Thermal correlation of the spin-½ Ising antiferromagnet in a tilted field on the edge-decorated honeycomb lattice at T = 5

The infinite edge-decorated honeycomb lattice has sites A to E in each cell (x,y). The bonds are A–B, A–C, A–E(0,−1), B–D(−1,0), C–D, D–E and their translates, where a bare letter means cell 0. Each site has Pauli matrices X, Y, Z, and H is the sum of ZᵢZⱼ over bonds and −2 Xᵢ − 2 Zᵢ over sites. Bound ⟨Z₁Z₂⟩, where spin 1 is on A and spin 2 is on B, in any equilibrium state at temperature T = 5 that has all of H's symmetries.

Bounds are rounded outwards (lower ones down, upper ones up), unless marked "about". Gaps come from the printed numbers.

In equilibrium no local operator a can lower the free energy, which gives the energy–entropy balance ⟨a†[H,a]⟩/T ≥ ⟨a†a⟩ ln(⟨a†a⟩/⟨aa†⟩). The right side is convex, and so at least its tangent (1 + t)⟨a†a⟩ − c⟨aa†⟩ whenever c ≥ eᵗ.

Number the nearby sites 3 = C, 4 = E(0,−1), 5 = D(−1,0). Then [H, X₁] = 2iY₁Z₂ + 2iY₁Z₃ + 2iY₁Z₄ − 4iY₁ and [H, Z₁] = 4iY₁, and so on. Symmetry, with complex conjugation, reduces the averages needed below to m₁ = ⟨Z₁Z₂⟩, m₂ = ⟨Z₂⟩, m₃ = ⟨Z₁⟩, m₄ = ⟨X₂⟩, m₅ = ⟨X₁⟩, m₆ = ⟨X₁Z₂⟩, m₇ = ⟨Z₁X₂⟩, m₈ = ⟨Z₁Z₂Z₅⟩, m₉ = ⟨Z₁Z₅⟩, m₁₀ = ⟨Z₁Z₂Z₃⟩ and m₁₁ = ⟨Z₂Z₃⟩. Each inequality is scaled to whole numbers.

For a lower bound:
a = X₂ + iY₂ + Z₁X₂ + iZ₁Y₂ has ⟨a†a⟩ = 4 − 4m₁ − 4m₂ + 4m₃, ⟨aa†⟩ = 4 + 4m₁ + 4m₂ + 4m₃ and ⟨a†[H,a]⟩ = −8 + 8m₂ + 8m₄ + 8m₅ − 8m₆ + 8m₇ − 8m₈ + 8m₉, and with t = 1/4, c = 9/7 gives −51 + 355m₁ + 411m₂ + 5m₃ + 56m₄ + 56m₅ − 56m₆ + 56m₇ − 56m₈ + 56m₉ ≥ 0.
a = X₁ + X₁Z₂ + iY₁ + iY₁Z₂ has ⟨a†a⟩ = 4 − 4m₁ + 4m₂ − 4m₃, ⟨aa†⟩ = 4 + 4m₁ + 4m₂ + 4m₃ and ⟨a†[H,a]⟩ = −8 − 8m₁ + 8m₂ + 8m₃ + 8m₄ + 8m₅ + 8m₆ − 8m₇ − 16m₁₀ + 16m₁₁, and with t = 1/2, c = 5/3 gives −7 + 83m₁ + 17m₂ + 107m₃ + 12m₄ + 12m₅ + 12m₆ − 12m₇ − 24m₁₀ + 24m₁₁ ≥ 0.
a = X₁X₂ + iX₁Y₂ + iY₁X₂ − Y₁Y₂ has ⟨a†a⟩ = 4 + 4m₁ − 4m₂ − 4m₃, ⟨aa†⟩ = 4 + 4m₁ + 4m₂ + 4m₃ and ⟨a†[H,a]⟩ = −32 − 56m₁ + 48m₂ + 40m₃ + 8m₄ + 8m₅ − 8m₆ − 8m₇ + 8m₈ − 8m₉ + 16m₁₀ − 16m₁₁, and with t = −1, c = 3/8 gives −49 − 97m₁ + 111m₂ + 95m₃ + 16m₄ + 16m₅ − 16m₆ − 16m₇ + 16m₈ − 16m₉ + 32m₁₀ − 32m₁₁ ≥ 0.
a = X₂ − iY₂ − Z₁X₂ + iZ₁Y₂ has ⟨a†a⟩ = 4 − 4m₁ + 4m₂ − 4m₃, ⟨aa†⟩ = 4 + 4m₁ − 4m₂ − 4m₃ and ⟨a†[H,a]⟩ = 24 − 32m₁ + 24m₂ − 32m₃ + 8m₄ + 8m₅ + 8m₆ − 8m₇ + 8m₈ + 8m₉, and with t = 2, c = 15/2 gives 57 + 89m₁ − 93m₂ − 61m₃ + 4m₄ + 4m₅ + 4m₆ − 4m₇ + 4m₈ + 4m₉ ≥ 0.
Stationarity, ⟨[H, Y₁]⟩ = 0, gives 2m₃ − 2m₅ + 3m₆ = 0.
Added with weights 6, 13, 10, 41, 58, these make 1450 + 5888m₁ − 16m₂ − 14m₃ + 816m₄ + 700m₅ − 2m₆ − 144m₇ − 12m₈ + 340m₉ + 8m₁₀ − 8m₁₁ ≥ 0. As no m exceeds 1 in size, m₁ ≥ −1755/2944, about −0.596.

For an upper bound:
a = X₁ has ⟨a†a⟩ = 1, ⟨aa†⟩ = 1 and ⟨a†[H,a]⟩ = −6m₁ + 4m₃, and with t = 0, c = 1 gives −3m₁ + 2m₃ ≥ 0.
a = X₁ + Z₁ has ⟨a†a⟩ = 2, ⟨aa†⟩ = 2 and ⟨a†[H,a]⟩ = −6m₁ + 6m₆, and with t = 0, c = 1 gives −m₁ + m₆ ≥ 0.
a = −iY₁ − Z₁ has ⟨a†a⟩ = 2 + 2m₅, ⟨aa†⟩ = 2 − 2m₅ and ⟨a†[H,a]⟩ = 8 − 6m₁ + 4m₃ + 8m₅, and with t = 1, c = 11/4 gives 31 − 12m₁ + 8m₃ − 79m₅ ≥ 0.
Stationarity, ⟨[H, Y₁]⟩ = 0, gives −2m₃ + 2m₅ − 3m₆ = 0.
Added with weights 35, 116, 1, 39, these make 31 − 233m₁ − m₅ − m₆ ≥ 0. As no m exceeds 1 in size, m₁ ≤ 33/233, about 0.142.

Imposing this for every a on k connected sites, at 12 equally spaced t up to ±1.375, with stationarity and positive density matrices on k + 1 sites, is a semidefinite program. Gaps are relative to the size of the last interval's midpoint, −0.109.
k | shapes of k sites | unknown averages | m₁ ≥ | m₁ ≤ | gap | time
1 | 2 | 9 | −0.940 | 0.067 | 924% | 0.1 s
2 | 1 | 37 | −0.248 | −0.022 | 207% | 0.2 s
3 | 2 | 133 | −0.146 | −0.071 | 69% | 5 s

At k = 3, the range is [−0.592, 0.815] without the balance inequalities, [−0.217, −0.042] with only the negative t, [−0.155, −0.056] with only the positive t, and [−0.154, −0.070] with four t up to ±1.125. Leaving out stationarity gives [−0.170, −0.051]. At other temperatures, with the t spaced to suit, it is [−0.044, −0.038] at T = 20, [−0.081, −0.059] at T = 10, [−0.226, −0.061] at T = 5/2 and [−0.226, −0.079] at T = 5/4.